Squares of spin sums for a Heisenberg magnet on the complete graph of five sites

Site i has spin sᵢ and spin vector Sᵢ (ħ = 1). Enclose the lowest eigenvalue E₀ of
  (a) H = S₁·S₂ + S₁·S₃ + S₁·S₄ + S₁·S₅ + S₂·S₃ + S₂·S₄ + S₂·S₅ + S₃·S₄ + S₃·S₅ + S₄·S₅, with all spins 5/2
  (b) H = S₁·S₂ + S₁·S₃ + S₁·S₄ + S₁·S₅ + S₂·S₃ + S₂·S₄ + S₂·S₅ + S₃·S₄ + S₃·S₅ + S₄·S₅, with all spins 3/2
  (c) H = S₁·S₂ + S₁·S₃ + S₁·S₄ + S₁·S₅ + S₂·S₃ + S₂·S₄ + S₂·S₅ + S₃·S₄ + S₃·S₅ + S₄·S₅, with all spins 2
  (d) H = S₁·S₂ + S₁·S₃ + S₁·S₄ + S₁·S₅ + S₂·S₃ + S₂·S₄ + S₂·S₅ + S₃·S₄ + S₃·S₅ + S₄·S₅, with all spins 1

(a) Each Sᵢ² is a number, so any diagonal may be added to the matrix of couplings. The diagonal (1, 1, 1, 1, 1) makes it positive semidefinite:
  2H + S₁² + S₂² + S₃² + S₄² + S₅² = (S₁ + S₂ + S₃ + S₄ + S₅)².
So E₀ ≥ −[35/4 + 35/4 + 35/4 + 35/4 + 35/4]/2 = −175/8 = −21.875. Not every square can vanish:
  (S₁ + S₂ + S₃ + S₄ + S₅)² ≥ 3/4, as its spin is at least 1/2.
This adds [3/4]/2, and E₀ ≥ −43/2 = −21.5.

For an upper bound, take coherent spins in a plane, with sites 1 to 5 at 0°, 300°, 240°, 120°, 120°. Each bond gives its coupling times sᵢsⱼ times a cosine. Leaving out any zeros, ⟨H⟩ = (25/4)·(1/2) + (25/4)·(−1/2) + (25/4)·(−1/2) + (25/4)·(−1/2) + (25/4)·(1/2) + (25/4)·(−1) + (25/4)·(−1) + (25/4)·(−1/2) + (25/4)·(−1/2) + 25/4 = −125/8 = −15.625. For classical vectors of lengths sᵢ the same identity gives H ≥ −125/8, so this is a classical ground state.

To do better, take the state with
  the singlets S₁·S₄ = S₂·S₃ = −35/4
  S₅ᶻ = 5/2
A bond between separate factors of the state gives ⟨Sᵢᶻ⟩⟨Sⱼᶻ⟩. This gives ⟨H⟩ = −35/4 − 35/4 = −35/2 = −17.5.

Hence −21.5 ≤ E₀ ≤ −17.5, a gap of 23% of the trial energy's depth below the spectrum's mean (at 0). Numerically (uncertified) E₀ ≈ −21.5000, so the upper bound has all of the slack.

(b) The diagonal (1, 1, 1, 1, 1) makes the couplings positive semidefinite:
  2H + S₁² + S₂² + S₃² + S₄² + S₅² = (S₁ + S₂ + S₃ + S₄ + S₅)².
So E₀ ≥ −[15/4 + 15/4 + 15/4 + 15/4 + 15/4]/2 = −75/8 = −9.375. Also
  (S₁ + S₂ + S₃ + S₄ + S₅)² ≥ 3/4, as its spin is at least 1/2.
This adds [3/4]/2, and E₀ ≥ −9.

For an upper bound, take coherent spins in a plane, with sites 1 to 5 at 0°, 300°, 240°, 120°, 120°. Then ⟨H⟩ = (9/4)·(1/2) + (9/4)·(−1/2) + (9/4)·(−1/2) + (9/4)·(−1/2) + (9/4)·(1/2) + (9/4)·(−1) + (9/4)·(−1) + (9/4)·(−1/2) + (9/4)·(−1/2) + 9/4 = −45/8 = −5.625. For classical vectors the same identity gives H ≥ −45/8, so this is a classical ground state.

To do better, take the state with
  the singlets S₁·S₄ = S₂·S₃ = −15/4
  S₅ᶻ = 3/2
This gives ⟨H⟩ = −15/4 − 15/4 = −15/2 = −7.5.

Hence −9 ≤ E₀ ≤ −7.5, a gap of 20% of the trial energy's depth below the spectrum's mean (at 0). Numerically E₀ ≈ −9.0000, so the upper bound has all of the slack.

(c) The diagonal (1, 1, 1, 1, 1) makes the couplings positive semidefinite:
  2H + S₁² + S₂² + S₃² + S₄² + S₅² = (S₁ + S₂ + S₃ + S₄ + S₅)².
So E₀ ≥ −[6 + 6 + 6 + 6 + 6]/2 = −15.

For an upper bound, take coherent spins in a plane, with sites 1 to 5 at 0°, 300°, 240°, 120°, 120°. Then ⟨H⟩ = 4·(1/2) + 4·(−1/2) + 4·(−1/2) + 4·(−1/2) + 4·(1/2) + 4·(−1) + 4·(−1) + 4·(−1/2) + 4·(−1/2) + 4 = −10. For classical vectors the same identity gives H ≥ −10, so this is a classical ground state.

To do better, take the state with
  the singlets S₁·S₄ = S₂·S₃ = −6
  S₅ᶻ = 2
This gives ⟨H⟩ = −6 − 6 = −12.

Hence −15 ≤ E₀ ≤ −12, a gap of 25% of the trial energy's depth below the spectrum's mean (at 0). Numerically E₀ ≈ −15.0000, so the upper bound has all of the slack.

(d) The diagonal (1, 1, 1, 1, 1) makes the couplings positive semidefinite:
  2H + S₁² + S₂² + S₃² + S₄² + S₅² = (S₁ + S₂ + S₃ + S₄ + S₅)².
So E₀ ≥ −[2 + 2 + 2 + 2 + 2]/2 = −5.

For an upper bound, take coherent spins in a plane, with sites 1 to 5 at 0°, 300°, 240°, 120°, 120°. Then ⟨H⟩ = 1/2 − 1/2 − 1/2 − 1/2 + 1/2 − 1 − 1 − 1/2 − 1/2 + 1 = −5/2 = −2.5. For classical vectors the same identity gives H ≥ −5/2, so this is a classical ground state.

To do better, take the state with
  the singlets S₁·S₄ = S₂·S₃ = −2
  S₅ᶻ = 1
This gives ⟨H⟩ = −2 − 2 = −4.

Hence −5 ≤ E₀ ≤ −4, a gap of 25% of the trial energy's depth below the spectrum's mean (at 0). Numerically E₀ ≈ −5.0000, so the upper bound has all of the slack.